One electron on the bare nuclei of C₅H₉N (SMILES C=CC1(N)CC1)

The 15 nuclei of C₅H₉N are fixed by this idealized Z-matrix, in bohr and degrees:
C1
C2 C1 2.55
C3 C2 2.8 C1 126
N4 C3 2.75 C2 115 C1 −75
C5 C3 2.85 C2 118 C1 140
C6 C5 2.85 C3 60 C2 −110
H7 C1 2.05 C2 121 C3 0
H8 C1 2.05 C2 121 C3 180
H9 C2 2.05 C1 118 H7 180
H10 N4 1.9 C3 110 C2 −55
H11 N4 1.95 C3 110 C2 60
H12 C5 2.05 C3 118 C6 −105
H13 C5 2.05 C3 119 C6 105
H14 C6 2.05 C3 119 C5 −105
H15 C6 2.05 C3 118 C5 105
One nonrelativistic electron in ℝ³ has H = −½Δ − Σ Zᵢ/rᵢ in atomic units. We enclose the deepest levels of this ion, C₅H₉N⁴⁵⁺.

Bounds are rounded outwards (lower ones down, upper ones up). Percentages come from the printed numbers.

Near a nucleus Z, the other 14 attract by Φ + U₁ + U₂ + …, where the multipole Uₗ has the angular mean square (Mₗrˡ)²/(2l+1), so M₁ is the field. Its 1s level should be near e = −Z²/2 − Φ. Distances are shown rounded, but all sums use them unrounded.
C1: Φ = 6/2.55 + 6/4.77 + 7/6.13 + 6/7.09 + 6/6.29 + 2×1/2.05 + 1/3.95 + 1/6.63 + 1/5.74 + 1/8.85 + 1/7.46 + 1/6.18 + 1/7.81 ≈ 8.642, so e ≈ −26.642. The fields, 0.92 from C2, 0.26 from C3, 0.24 from H7, 0.24 from H8 and 10 more, combine to M₁ = 1.45; M₂ = 0.458 and M₃ = 0.210.
C2: Φ = 6/2.55 + 6/2.8 + 7/4.68 + 6/4.84 + 6/4.89 + 2×1/4.01 + 1/2.05 + 1/5.04 + 1/5.13 + 1/6.56 + 1/5.21 + 1/5.27 + 1/6.61 ≈ 10.523, so e ≈ −28.523. The fields, 0.92 from C1, 0.77 from C3, 0.32 from N4, 0.26 from C5 and 10 more, combine to M₁ = 1.08; M₂ = 0.518 and M₃ = 0.250.
C3: Φ = 6/4.77 + 6/2.8 + 7/2.75 + 2×6/2.85 + 1/5.28 + 1/6.62 + 1/4.13 + 1/3.84 + 1/3.88 + 2×1/4.22 + 2×1/4.24 ≈ 12.204, so e ≈ −30.204. The fields, 0.93 from N4, 0.77 from C2, 0.74 from C5, 0.74 from C6 and 10 more, combine to M₁ = 0.258; M₂ = 0.416 and M₃ = 0.296.
N4: Φ = 6/6.13 + 6/4.68 + 6/2.75 + 6/4.78 + 6/4.75 + 1/6.20 + 1/7.98 + 1/5.97 + 1/1.9 + 1/1.95 + 1/5.11 + 1/6.54 + 1/6.50 + 1/5.06 ≈ 9.154, so e ≈ −33.654. The fields, 0.79 from C3, 0.28 from H10, 0.27 from C2, 0.27 from C6 and 10 more, combine to M₁ = 1.55; M₂ = 0.323 and M₃ = 0.202.
C5: Φ = 6/7.09 + 6/4.84 + 2×6/2.85 + 7/4.78 + 1/7.78 + 1/8.72 + 1/5.29 + 1/5.64 + 1/6.36 + 2×1/2.05 + 1/4.18 + 1/4.17 ≈ 9.981, so e ≈ −27.981. The fields, 0.74 from C3, 0.74 from C6, 0.31 from N4, 0.26 from C2 and 10 more, combine to M₁ = 1.68; M₂ = 0.349 and M₃ = 0.191.
C6: Φ = 6/6.29 + 6/4.89 + 2×6/2.85 + 7/4.75 + 1/6.27 + 1/8.17 + 1/6.22 + 1/6.31 + 1/5.58 + 1/4.17 + 1/4.18 + 2×1/2.05 ≈ 10.101, so e ≈ −28.101. The fields, 0.74 from C3, 0.74 from C5, 0.31 from N4, 0.25 from C2 and 10 more, combine to M₁ = 1.66; M₂ = 0.335 and M₃ = 0.191.

Cutting space into disjoint balls and their exterior, with Neumann conditions, lowers every level. For a nucleus alone in a ball of radius d, the slopes of hydrogen's regular s and p solutions at Zd give floors, in units of Z²: N (d = 0.8) has its first two levels above −0.503×49 and −0.181×49; C (d = 0.9) has its first two levels above −0.504×36 and −0.183×36; H (d = 0.6) has no level under −2.557. In C3's ball the others attract by at most Σ Z/(distance − 0.9) ≈ 6/3.87 + 6/1.9 + 7/1.85 + 2×6/1.95 + 1/4.38 + 1/5.72 + 1/3.23 + 1/2.94 + 1/2.98 + 2×1/3.32 + 2×1/3.34, which rounds up to 17.3. The exterior's potential is harmonic, so it is lowest on some ball's surface. For each ball, here are that attraction, the floors under its first two levels, and the floor under the potential on its surface.
ball | others | first | second | surface
C1 | 11.7 | −29.9 | −18.3 | −18.4
C2 | 14.5 | −32.7 | −21.1 | −21.2
C3 | 17.3 | −35.5 | −23.9 | −24.0
N4 | 11.9 | −36.6 | −20.8 | −20.7
C5 | 13.7 | −31.9 | −20.3 | −20.4
C6 | 13.9 | −32.1 | −20.5 | −20.6
H10 (the worst H) | 13.4 | −16.0 | – | −15.1
So at most 6 levels lie under ρ = −24, set by C3's surface, and the ground energy is at least −36.6, against −1058 for the united atom.

With that count, Temple's lower bound lies about σ²/(−24 − e) under the energy of a trial function with variance σ². A plain 1s has σ² ≈ M₁²/Z² + 9M₂²/2Z⁴ + 45M₃²/Z⁶. The factor 1 + Σ Uₗ(1/(lZ²) + r/((l+1)Z)), over l ≤ L, cancels those multipoles and gains about 9M₁²/4Z⁴ + 15M₂²/2Z⁶ + 525M₃²/8Z⁸.
C1: σ² ≈ 1.45²/36 + 0.458²/288 + 0.210²/1037 ≈ 0.059, and with every remainder bounded it is at most 0.060, costing 0.060/2.64 = 0.023. Polarizing gains 0.0037 + 3.4×10⁻⁵ + 1.7×10⁻⁶, and leaves σ² ≤ 0.0013, 0.00021, 0.00015 for L = 1, 2, 3.
C2: σ² ≈ 1.08²/36 + 0.518²/288 + 0.250²/1037 ≈ 0.033, and with every remainder bounded it is at most 0.034, costing 0.034/4.52 = 0.0075. Polarizing gains 0.0020 + 4.3×10⁻⁵ + 2.4×10⁻⁶, and leaves σ² ≤ 0.0012, 0.00013, 4.8×10⁻⁵ for L = 1, 2, 3.
C3: σ² ≈ 0.258²/36 + 0.416²/288 + 0.296²/1037 ≈ 0.0025, and with every remainder bounded it is at most 0.0026, costing 0.0026/6.20 = 0.00042. Polarizing gains 0.00012 + 2.8×10⁻⁵ + 3.4×10⁻⁶, and leaves σ² ≤ 0.00072, 9.7×10⁻⁵, 3.5×10⁻⁶ for L = 1, 2, 3.
N4: σ² ≈ 1.55²/49 + 0.323²/534 + 0.202²/2614 ≈ 0.049, and with every remainder bounded it is at most 0.050, costing 0.050/9.65 = 0.0052. Polarizing gains 0.0023 + 6.7×10⁻⁶ + 4.6×10⁻⁷, and leaves σ² ≤ 0.00036, 6.6×10⁻⁵, 4.5×10⁻⁵ for L = 1, 2, 3.
C5: σ² ≈ 1.68²/36 + 0.349²/288 + 0.191²/1037 ≈ 0.079, and with every remainder bounded it is at most 0.080, costing 0.080/3.98 = 0.020. Polarizing gains 0.0049 + 2.0×10⁻⁵ + 1.4×10⁻⁶, and leaves σ² ≤ 0.0011, 0.00027, 0.00023 for L = 1, 2, 3.
C6: σ² ≈ 1.66²/36 + 0.335²/288 + 0.191²/1037 ≈ 0.077, and with every remainder bounded it is at most 0.078, costing 0.078/4.10 = 0.019. Polarizing gains 0.0048 + 1.8×10⁻⁵ + 1.4×10⁻⁶, and leaves σ² ≤ 0.00099, 0.00026, 0.00021 for L = 1, 2, 3.

Lehmann's method treats the 6 functions together: if (H−λ)(H−ρ) is negative on the span of m of them, m levels lie between λ and ρ. Terms between sites are bounded by Cauchy–Schwarz. This and Ritz's upper bounds take 0.9 s of interval arithmetic. The table has each level's enclosure without polarization, its widths before rounding as L grows, and the best enclosure.
level | near | L=0 | widths at L=1, 2, 3 | best | width/Φ
1 | N4 | [−33.6591, −33.6539] | 4×10⁻⁵, 6×10⁻⁶, 4×10⁻⁶ | [−33.656201, −33.656196] | 5×10⁻⁵%
2 | C3 | [−30.20405, −30.20362] | 0.0001, 2×10⁻⁵, 7×10⁻⁷ | [−30.2037758, −30.2037750] | 7×10⁻⁶%
3 | C2 | [−28.5306, −28.5230] | 0.0002, 3×10⁻⁵, 1×10⁻⁵ | [−28.52511, −28.52509] | 0.0002%
4 | C6 | [−28.121, −28.101] | 0.0002, 6×10⁻⁵, 5×10⁻⁵ | [−28.10601, −28.10595] | 0.0006%
5 | C5 | [−28.002, −27.981] | 0.0003, 6×10⁻⁵, 5×10⁻⁵ | [−27.98633, −27.98627] | 0.0006%
6 | C1 | [−26.666, −26.642] | 0.0005, 7×10⁻⁵, 5×10⁻⁵ | [−26.64618, −26.64612] | 0.0007%

The C levels spread over at least 3.55, from C3 up to C1. To more digits C5's e is in [−27.9813014, −27.9813013], so level 5 lies between 0.00496 and 0.00503 below it. The balls' −36.6 was 8.7% too low.